Rotational levels of ⁶⁹Ga¹³⁰Te up to J = 80

For the ²Σ⁺ state of ⁶⁹Ga¹³⁰Te, with electron spin ignored, let ρ = r/(2.435 Å) > 0 be the scaled bond length and z = 1 − 1/ρ. At rotational quantum number J, in cm⁻¹,

H_J = 0.06314(−d²/dρ² + J(J + 1)/ρ²) + V, V = 234600z² − 413000z³ − 192000z⁴ − 243000z⁵ + 23000000z⁶.

The constant B = 0.06314 belongs to the reduced mass 45.032 u. V was fitted to B3LYP/def2-TZVPP energies from 2.24 to 2.73 Å (rms error 0.7 cm⁻¹ about its unrounded minimum) and made to keep a single well outside that range; the rounded numbers define H_J.

Bound the lowest eigenvalue E(J) for J ≤ 80, and the rotational constant B₀ = 0.06314⟨1/ρ²⟩ of the J = 0 state. All claims are about this model, not about experiment.

Bounds, including the coefficients of linear ones, the range of B₀'s percentage change and any figure marked "at least", are rounded outwards (lower ones down, upper ones up). Gaps and percentages come from the printed numbers.

By Sturm's theorem V ≥ 177250(z − 0.00027)² − 0.06 for all z < 1. The right side is Kratzer's potential, 177250/ρ² − 354404.3/ρ + 177154.2. Its 1/ρ² term joins the centrifugal one, leaving a Coulomb problem at any J. With g = 177250/0.06314 = 2807253.72 and n = ½ + √(g + (J + ½)²),

E(J) ≥ 177250·0.99973²·(1 − g/n²) − 0.06.

At J = 0, n = 1675.986190 and E ≥ 105.6; at J = 80, n = 1677.918842 and E ≥ 513.2. The curve 176000z², also under V and with its own g = 2787456.45, gives a lower bound β on the next level when n is raised by 1.

Trial functions ρ^p exp(−bρ) have rational moments. For J = 0 take p = 1922.3 and b = 1920, so that (3844.6 − k)⟨zᵏ⁺¹⟩ = (4.6 − 2k)⟨zᵏ⟩ + k⟨zᵏ⁻¹⟩ and ⟨z⟩ = 0.00120, ⟨z²⟩ = 0.000260982, ⟨z³⟩ = 6.635×10⁻⁷, ⟨z⁴⟩ = 2.04×10⁻⁷, ⟨z⁵⟩ = 5.11×10⁻¹⁰ and ⟨z⁶⟩ = 2.64×10⁻¹⁰. The kinetic energy is 0.06314·1920²/3843.6 = 60.5576 and ⟨V⟩ = 61.2264 − 0.2740 − 0.0391 − 0.0001 + 0.0061. The sum ε, rounded up below, is an upper bound, and with the variance σ² Temple's lower bound is ε − σ²/(β − ε).

J | Kratzer's bound | p | b | ε | σ² | β | Temple's bound
0 | 105.6 | 1922.3 | 1920 | 121.477 | 18.2 | 315.8 | 121.383
20 | 132.1 | 1922.5 | 1920 | 147.936 | 18.2 | 342.2 | 147.842
40 | 208.9 | 1923.2 | 1920 | 224.758 | 18.0 | 419 | 224.664
60 | 336.1 | 1920.2 | 1916 | 351.843 | 18.1 | 546 | 351.749
80 | 513.2 | 1915.7 | 1910 | 529.027 | 18.2 | 722.9 | 528.932

At J = 80 the gap between the bounds, relative to the rotational energy 407.5, is 3.9% with Kratzer's curve (200 ms) and 0.023% with Temple's (70 ms, given β). Mixing in the powers ρ^(p−2) to ρ^(p+2) gives [529.000933, 529.000986], or 1.3×10⁻⁵% (4 ms, given β, p and b), and with ρ^(p−4) to ρ^(p+4) the gap is 2.5×10⁻⁷% (7 ms). Those nine functions give 121.452069 ≤ E(0) ≤ 121.452070, 147.910739 ≤ E(20) ≤ 147.910740, 224.732745 ≤ E(40) ≤ 224.732746, 351.818103 ≤ E(60) ≤ 351.818104 and 529.000978 ≤ E(80) ≤ 529.000979.

H_J is linear in λ = J(J + 1), so E is a minimum of linear functions and concave in λ. It lies above the chord from λ = 0 to 6480, and below the line given by the J = 0 trial function, whose ⟨1/ρ²⟩ is 3840²/(3844.6·3843.6). For all 81 values of J at once,

121.452 + 0.0628933λ ≤ E(J) ≤ 121.477 + 0.0630054λ.

At J = 40 (λ = 1640) this reads 224.597012 ≤ E ≤ 224.805856. The chord loses 0.14 there, against 16 for Kratzer's curve.

B₀ is the slope at λ = 0, so it lies between the slopes of the chords on either side. The operator is just as well defined for the unphysical λ = ±¼. Thirteen functions give E ≥ 121.4363185993 at λ = −¼, E ≤ 121.4520695996 at 0 and E ≥ 121.4678205976 at ¼, so 0.0630039920 ≤ B₀ ≤ 0.0630040012. Zero-point motion thus changes the rotational constant of ⁶⁹Ga¹³⁰Te by −0.2155% to −0.2153%. Dunham's first-order estimate, with ω = 2√(0.06314·234600) and a₁ = −413000/234600 − 2, is B + 3B²(1 + a₁)/ω = 0.063004368, too high by at least 3.6×10⁻⁷.

Concavity also makes the rigid rotor E(0) + B₀λ an upper bound. Its certified excess, beside the usual centrifugal estimate (0.06314²/234600)λ², is:

J | excess | estimate
20 | [0.0030056, 0.0030116] | 0.00299764
40 | [0.045869, 0.045887] | 0.045706
60 | [0.228575, 0.228612] | 0.227637
80 | [0.716958, 0.717020] | 0.71356

At J = 80 the estimate is too low by at least 0.0033.

Gaps and ratios use the printed bounds unless stated. Intermediate decimals and uncertified values are each rounded from full precision.